Two-mode Dicke model of 20 + 1 qubits

Qubits with Pauli matrices X, Y, Z form groups of N = 20 and 1, and Σₛ sums over group s. They couple to two untruncated modes through q = a + a†, q′ = b + b† and yₛ = ΣₛXᵢ/√Nₛ. In units of a's quantum,
H = a†a + 2.25b†b + 0.75Σ₁Zᵢ + Σ₂Zᵢ + 0.4qy₁ + 0.2qy₂ + 0.6q′y₂.
Enclose the ground energy E over all spin sectors, and ⟨q²⟩.

Bounds and percentage ranges are rounded outwards (lower ends down, upper ends up), and product states' energies are rounded up. Gaps and percentage errors come from the printed numbers.

With |A|² = A†A, a†a = |a − a†|²/4 + q²/4 − 1/2, so the commuting coordinates x = (q, q′, y₁, y₂) have the potential xᵀKx/4, with K = [1, 0, 0.8, 0.4; 0, 2.25, 0, 1.2; 0.8, 0, 0, 0; 0.4, 1.2, 0, 0]. The qubits' splittings are Δ = 1.5, 2. If each group were an oscillator (Holstein–Primakoff), the squared frequencies would be the eigenvalues of diag(1, 2.25, 1.5, 2)(K + diag(0, 0, 1.5, 2)), so z⁴ − 12.3125z³ + 44.193125z² − 54.103125z + 14.1183 = 0 and z ≈ 0.353, 1.97, 2.83, 7.15. The unrounded roots estimate E as (Σ√z − 6.75)/2 − 16 ≈ −16.196686. A product state with ⟨X⟩ = 0, 0, and each mode in its best Gaussian state, gives E ≤ −16.0000. Ritz's method on 15872 permutation-symmetric states about it gives E ≤ −16.1806, a gain of C ≈ 0.181.

From below, subtract |A|²/4 for one operator A on each mode and each qubit, as if the ground state were a Gaussian in x.
For a: A = (a − a†) + 0.883q − 0.025q′ + 0.347y₁ + 0.153y₂. Its commutator leaves (0.883 − 1)/2 = −0.0585.
For b: A = 1.5(b − b†) − 0.038q + 1.449q′ + 0.007y₁ + 0.445y₂. Its commutator leaves (2.1735 − 2.25)/2 = −0.03825.
For a qubit of group 1: A = −icY + 1.231(X − y₁/√20) + (0.422q + 0.005q′ + 1.179y₁ − 0.02y₂)/√20. Its own X has the weight 1.231 + (1.179 − 1.231)/20 = 1.2284, so c = 1.5/1.2284 ≈ 1.2211 makes the commutator supply 0.75Z. In the sum over the group, Σ(X − y/√N)² = N − y² and its cross terms cancel, so the group costs 20(c² + 1.231²)/4 ≤ 15.0323.
For the single qubit: A = −icY + 0.198q + 0.383q′ − 0.022y₁ + 1.457y₂, with c = 2/1.457. Adding 1.533²(y₂² − 1)/4 = 0 makes its cost (c² + 1.533²)/4 ≤ 1.0586.
Let W's rows be the linear forms in x that end each A. What is left of K is
K + diag(0, 0, 1.231², 1.533²) − WᵀW = [0.001579, −0.000807, 0.000683, 0.001765; −0.000807, 0.00306, 0.001063, 0.001089; 0.000683, 0.001063, 0.004378, −0.000572; 0.001765, 0.001089, −0.000572, 0.005406].
That is positive semidefinite, with the nonzero pivots 0.0016, 0.0026, 0.0033, 2.1e-4, so E ≥ −0.0585 − 0.03825 − 15.0323 − 1.0586 = −16.18765.

With more digits, and with parts of W left out:
restriction | lower bound | gap/C | time
no x in the modes' A (adiabatic) | −17.626 | 8.0 | 20 ms
W diagonal | −17.448 | 7.0 | 20 ms
no q or q′ in the qubits' A | −16.391 | 1.2 | 20 ms
no y in the modes' A | −16.328 | 0.81 | 20 ms
no restriction | −16.1842 | 0.020 | 20 ms
The oscillator estimate is too low by 6.8% to 8.9% of C.

Re-optimized squares give H + 0.05q² ≥ −16.1215 and H − 0.05q² ≥ −16.2612. Subtracting E ≤ −16.1806 and dividing shows 1.182 ≤ ⟨q²⟩ ≤ 1.612 in the ground state, where a's vacuum has 1.

With one thing changed, and C taken afresh in each row:
change | product state's ⟨X⟩ | its energy | oscillator estimate | E | gap/C
mode–qubit couplings × 0.25 | 0, 0 | −16.000000 | −16.010222 | [−16.010193, −16.010182] | 0.0011
× 0.5 | 0, 0 | −16.00000 | −16.04211 | [−16.04160, −16.04143] | 0.0041
× 0.75 | 0, 0 | −16.00000 | −16.10017 | [−16.09716, −16.09623] | 0.0097
× 1.5 | 0.487, 0.838 | −16.327 | unstable | [−16.727, −16.604] | 0.44
× 2 | 0.854, 0.97 | −20.506 | unstable | [−20.798, −20.567] | 3.8
each N × 4 | 0, 0 | −64.0000 | −64.1967 | [−64.1929, −64.1913] | 0.0084
each N × 20 | 0, 0 | −320.00000 | −320.19669 | [−320.19589, −320.19549] | 0.0020